Local-energy lower bounds in the M = 0⁻ sector of charges −3, −1, +3 with masses 1, 1, 1 in a plane

Particles 1, 2 and 3 have charges −3, −1, +3 and masses 1, 1, 1, and move in a continuous plane, with 1/r potentials. With ħ = 1,
H = p₁²/2 + p₂²/2 + p₃²/2 − 9/r₁ − 3/r₂ + 3/r₁₂,
where r₁ and r₂ are measured from particle 3 and p₃ = −p₁ − p₂.
The M = 0⁻ sector has angular momentum 0 and odd parity under reflection. It has no s orbitals, so its continuum starts at E∞ = −9, the 2p energy of the pair (1, 3), whose reduced mass is 0.5. Bound the bottom E₁ of its spectrum from below without knowing any higher level, with gaps relative to |E∞|.

Bounds are rounded outwards (lower ones down, upper ones up). Gaps come from the printed numbers, as does the final percentage, which is rounded up.

Barta's inequality. Every function of the sector is A times a function of r₁, r₂, r₁₂, with A = x₁y₂ − y₁x₂. Take φ = N exp(−S) with N = A, which needn't be normalizable. Writing ψ = φf gives ⟨H⟩ = ∫ |φ|² Σᵢ|∇ᵢf|²/(2mᵢ) + ⟨Hφ/φ⟩, so E₁ is at least the infimum of the local energy Hφ/φ = V + Σᵢ(ΔᵢS − |∇ᵢS|² + 2∇ᵢS·∇ᵢN/N)/(2mᵢ), as the kinetic energy annihilates N. The poles of the potential V cancel if S's slope in each distance is exactly that pair's reduced mass times its attraction, divided by ½ (in a plane) plus the order of N's zero where that pair meets, here 0.5 × 9/1.5, 0.5 × 3/1.5 and −0.5 × 3/1.5. That gives S₀ = 3r₁ + r₂ − r₁₂ and, with θᵢ the angle at particle i,
Hφ/φ = −11 + 3 cos θ₁ + cos θ₂ − 3 cos θ₃.
This is least on a straight line, since a stationary triangle would need all three cosines' coefficients to share a strict sign. With particle 1, 2 or 3 in the middle it is −16, −12 or −4, so E₁ ≥ −16. Dropping the repulsion and p₃² gives −20, which is worse. From above, 140 Hylleraas terms reach only −8.9998983, so the bound is E₁ ≤ E∞ ≤ −9.0000000.

Cubic corrections. Take S = S₀ + P/(ℓ² + r₁² + r₂²) with ℓ = 0.6, where the cubic P leaves those slopes unchanged wherever two particles meet. Hφ/φ is concave in P, so the best P solves a convex problem. Its terms were dropped one at a time, always the one least missed on a sample of triangles. The table admits them in the reverse order, and gives the best bound so far:
term added | E₁ ≥ | gap/|E∞|
r₂(r₁² − r₁₂²) | −16 | 0.78
r₁² | −15.21 | 0.69
[r₁r₂(r₁ + r₂ − r₁₂) + r₁₂(r₁² + r₂²)/2] | −14.86 | 0.65
r₁³ | −12.75 | 0.42
r₁(r₂² − r₁₂²) | −11.57 | 0.29
r₁₂³ | −10.46 | 0.16
r₂³ | −9.807 | 0.090
r₂² | −9.635 | 0.071
r₁₂² | −9.621 | 0.069
r₁₂(r₁² − r₂²) | −9.548 | 0.061
With all the terms, ℓ = 1 gives −9.612, ℓ = 3 gives −10.85 and ℓ = 7 gives −12.89.

Certificates. Clearing denominators turns Hφ/φ − E into a polynomial of degree 11, and its Bernstein coefficients are checked to be nonnegative on boxes of size and shape that cover all triangles, however large. With P's coefficients rounded, which can cost a little,
P = 0.29r₁² − 1.1r₁³ − 0.74r₂(r₁² − r₁₂²) + 0.86[r₁r₂(r₁ + r₂ − r₁₂) + r₁₂(r₁² + r₂²)/2] proves E₁ ≥ −12.75;
P = 0.709r₁² − 1.73r₁³ − 0.216r₁₂³ − 0.899r₁(r₂² − r₁₂²) − 0.827r₂(r₁² − r₁₂²) + 1.16[r₁r₂(r₁ + r₂ − r₁₂) + r₁₂(r₁² + r₂²)/2] proves E₁ ≥ −10.48;
P = 0.859r₁² + 0.427r₂² − 1.56r₁³ − 0.374r₂³ − 0.377r₁₂³ − 0.898r₁(r₂² − r₁₂²) − 0.95r₂(r₁² − r₁₂²) + 1.24[r₁r₂(r₁ + r₂ − r₁₂) + r₁₂(r₁² + r₂²)/2] proves E₁ ≥ −9.643. On a few triangles, the local energy of S₀ compares as follows with that for the last P, whose three parts use the unrounded slopes:
r₁, r₂, r₁₂ | Hφ/φ for S₀ | S's three slopes | V | terms linear in S | quadratic term | Hφ/φ
0.2, 0.4, 0.4 | −10.13 | 3.34, 1.46, −0.479 | −45.00 | 56.86 | −13.70 | −1.84
0.2, 0.4, 0.6 | −4.00 | 3.49, 1.73, −0.484 | −47.500 | 64.684 | −6.868 | 10.316
0.2, 1, 0.8 | −16.00 | 3.08, 0.893, 0.0574 | −44.25 | 48.48 | −12.90 | −8.67
0.2, 1, 1.2 | −4.00 | 3.18, 1.10, 0.0566 | −45.50 | 50.89 | −8.09 | −2.70
0.4, 0.2, 0.2 | −12.00 | 2.92, 1.27, −0.644 | −22.50 | 30.29 | −13.19 | −5.40
0.6, 0.8, 1 | −8.40 | 2.57, 1.12, 0.0966 | −15.75 | 14.69 | −8.13 | −9.19
1, 0.4, 0.8 | −10.49 | 1.73, 1.38, 0.0159 | −12.75 | 15.46 | −6.47 | −3.76
1.2, 1.6, 2 | −8.40 | 2.05, 0.906, 0.368 | −7.88 | 5.84 | −5.86 | −7.90

What holds the cubic bound down at ℓ = 0.6. The dual optimum (uncertified) is a distribution over the triangles where Hφ/φ is least. Each row merges nearby triangles and shows the heaviest:
weight | r₁, r₂, r₁₂
49% | 0.58, 1.33, 1.57
27% | infinitely large, as ≈ 0 : 1.00 : 1.00 (flat)
12% | infinitely large, as 1.00 : 1.00 : ≈ 0 (flat)
8% | 0.395, 0.476, 0.081 (flat)
2% | ≈ 0, 1.88, 1.88 (flat)
2% | 0.654, ≈ 0, 0.654 (flat)
< 1% | all others

Higher degrees. Take S = S₀ + P/(ℓ² + r₁² + r₂²)ⁿ, with P of degree 2n + 1 and ℓ from a coarse scan:
n | coefficients | ℓ | E₁ ≥ | gap/|E∞| | seconds
1 | 10 | 0.6 | −9.548 | 0.061 | 0.9
2 | 40 | 0.9 | −9.0000902 | 1.0e-5 | 10
At n = 2 the search stopped at its tolerance, 1e-5 of the energy.
So −9.0000902 ≤ E₁ ≤ −9.0000000. That doesn't decide whether particle 2 binds, but any binding is under 0.0011% of |E∞|.